Boundary terms in a cluster bound for the t–J model on a chain with four-rings and four sites per cell at n = 1/4

Spin-½ electrons move on an infinite one-dimensional lattice with sites A, B, C and D in each cell, and the operators c are projected so that no site is doubly occupied. Each cell's bonds, with the far end's cell offset in brackets, are of two types:
  α: A–C
  β: B–C, C–D, C–B(1), C–D(1)
Coordination numbers are 1 for A, 2 for B and D, and 5 for C.

  H = Σ_bonds [−t T_ij + J(S_i·S_j − (1/4) n_i n_j)],

with T_ij = Σ_σ (c†_iσ c_jσ + h.c.), n_i = n_i↑ + n_i↓ and S_i the spin at i. Here t = 1 and J = 0.3. There are n = 1/4 electrons per site, or 1 per cell, and e is the ground-state energy per site.

Take the cluster A0 B0 C0 B1 C1 D1, with sites numbered 1 to 6 in that order. Sites are named by position, so B1 is site B of cell 1. Which equalities between the means of equivalent operators raise its lower bound on e most, starting from equal weights?

Bounds are rounded outwards (lower ones down, upper ones up). Gaps and percentages come from the printed numbers.

Averaging a ground state over the lattice's symmetries keeps its energy and gives equivalent terms equal means. The equivalent sites are B ~ D. So if a cluster operator h has the same total coefficient, for each type of term, as one cell of H − μ Σ n_i, then 4e − μ = ⟨h⟩, which is at least the lowest level λ of h over all sectors of particle number and Sᶻ. Each bound has its own best μ, and a cluster's means refer to a mixture of the lowest states of h with the right density. The cluster has the bonds α 13, β 23 34 36 45 56. Equal weights give
  h = −T_13 − 0.8(T_23 + T_34 + T_36 + T_45 + T_56) + 0.3 S_1·S_3 − 0.075 n_1 n_3 + 0.24(S_2·S_3 + S_3·S_4 + S_3·S_6 + S_4·S_5 + S_5·S_6) − 0.06(n_2 n_3 + n_3 n_4 + n_3 n_6 + n_4 n_5 + n_5 n_6) − μ[n_1 + (2/3)(n_2 + n_4 + n_6) + 0.5(n_3 + n_5)],
and e ≥ −0.6558 at μ ≈ −1.83. The largest sector has 90 states. Some of the means that should agree are (uncertified)
  T_23 0.461, T_34 0.540, T_36 0.540, T_45 0.563, T_56 0.563;
  S_2·S_3 −0.008, S_3·S_4 −0.066, S_3·S_6 −0.066, S_4·S_5 −0.031, S_5·S_6 −0.031;
  n_2 n_3 0.011, n_3 n_4 0.088, n_3 n_6 0.088, n_4 n_5 0.041, n_5 n_6 0.041;
  n_2 0.118, n_4 0.282, n_6 0.282;
  n_3 0.512, n_5 0.391.

Upper bounds come from trial states. Uncorrelated sites, filled at random, have energy −3/512. A Fermi sea with one fixed spin direction on each site (a net spin of 0.12 per site) gives e ≤ −0.5317. Matrix-product states of bond dimension 16, 40 and 100 give e ≤ −0.5782, −0.5792 and −0.5793. A gap is the distance from a lower bound to −0.5793, relative to the energy −3/512 + 0.5793 ≈ 0.5734 gained over the uncorrelated sites.

If operators F and G are equivalent in the lattice, a multiple of F − G may be added to h, and the best one forces ⟨F⟩ = ⟨G⟩. For the five types of operator whose means disagree most, among simple ones on up to three orbitals, imposing just the most violated relation gives
  n_6 − n_2, with mean 0.164: e ≥ −0.6473;
  n_3 − n_5, with mean 0.121: e ≥ −0.6520;
  T_45 − T_23, with mean 0.102: e ≥ −0.6542;
  n_3 T_46 − n_5 T_46, with mean 0.092: e ≥ −0.6503;
  n_3 T_45 − n_5 T_34, with mean 0.081: e ≥ −0.6531.
Each step below makes such trials and keeps the best, reoptimizing all coefficients. An arrow is a translation, and ~ another symmetry.
step | F | G | their sites | ⟨F⟩, ⟨G⟩ before | both after | lower bound | its rise as a share of the starting gap
1 | n_6 | n_2 | D1 ~ B0 | 0.282, 0.118 | 0.204 | −0.6473 | 11%
2 | n_3 T_45 | n_5 T_36 | C0 B1 C1 ~ C1 C0 D1 | 0.261, 0.142 | 0.198 | −0.6405 | 8.9%
3 | T_23 | T_56 | B0 C0 ~ C1 D1 | 0.579, 0.498 | 0.537 | −0.6379 | 3.4%
4 | n_3 T_56 | n_3 T_45 | C0 C1 D1 ~ C0 B1 C1 | 0.212, 0.177 | 0.189 | −0.6370 | 1.2%
5 | T_45 | T_36 | B1 C1 ~ C0 D1 | 0.555, 0.508 | 0.528 | −0.6364 | 0.8%
6 | n_3 | n_5 | C0 → C1 | 0.457, 0.435 | 0.449 | −0.6361 | 0.4%
7 | T_12 | T_16 | A0 B0 ~ A0 D1 | 0.259, 0.245 | 0.251 | −0.6359 | 0.3%
8 | n_4 T_13 | n_2 T_13 | B1 A0 C0 ~ B0 A0 C0 | 0.046, 0.042 | 0.043 | −0.6358 | 0.1%

At step 2 the largest mismatch, 0.122 between n_3 and n_5, would have gained 0.0037, against 0.0068 for the one kept. Steps 2, 4, 7 and 8 bring in operators that h did not contain. Rounded to three decimals, the final certificate, at μ = −1.783, adds to h
  0.687(n_6 − n_2) + 0.301(n_3 T_45 − n_5 T_36) + 0.195(T_23 − T_56) + 0.139(n_3 T_56 − n_3 T_45) + 0.15(T_45 − T_36) + 0.15(n_3 − n_5) + 0.12(T_12 − T_16) + 0.111(n_4 T_13 − n_2 T_13).
With 0, 1, 2, … electrons the lowest levels are about 0.00, −0.760, −0.760, −0.21, 1.20, 3.17, 6.15. The proved minimum gives e ≥ [−0.7602 − 1.783]/4 = −0.6358.

Optimizing the weights of H's terms imposes 15 relations and gives −0.6360. Whole families, with S_ij = ½ c†_i σ c_j + h.c. (σ being the Pauli matrices), add to that:
family | more relations | lower bound | share of that gap closed
+ T_ij | 2 | −0.6357 | 0.5%
+ n_i n_j | 2 | −0.6358 | 0.4%
+ S_i·S_j | 2 | −0.6358 | 0.4%
+ n_k T_ij | 22 | −0.6358 | 0.4%
+ S_k·S_ij | 22 | −0.6358 | 0.4%
+ the families on up to two orbitals together | 6 | −0.6357 | 0.5%
+ the families on up to three orbitals together | 77 | −0.6357 | 0.5%
The single families' largest mismatches at the optimized weights are T_12 0.258 against T_14 0.248; n_1 n_4 0.011 against n_1 n_2 0.007; S_1·S_2 −0.006 against S_1·S_4 −0.008; n_4 T_13 0.045 against n_2 T_13 0.037; S_2·S_13 −0.028 against S_4·S_13 −0.033.
The families n_k n_i n_j and n_k S_i·S_j, with 27 relations in all, gain next to nothing alone and have no row. The last row took <0.1 s from a warm start, and the eight chosen relations reach 99.5% of its gain over their starting point.

The gap 0.0564 of the best bound splits among the terms of H by the difference of their uncertified means:
term | coefficient per site | mean in the bound | in the best trial state | part of the gap
T_ij on α bonds | −0.25 | 0.3781 | 0.4205 | −0.0106
T_ij on β bonds | −1 | 0.5264 | 0.4611 | 0.0653
S_i·S_j on β bonds | 0.3 | −0.0358 | −0.0283 | 0.0023
Three smaller terms, not listed, make up −0.0007. These approximate parts add up to 0.0563.

Result: −0.6357 ≤ e ≤ −0.5793, a gap of 9.8%. The lower bound comes from adding the family T_ij, by a separate certificate that is not shown. The best mean-field energy found, −0.5317, is too high by 0.0476 to 0.1040.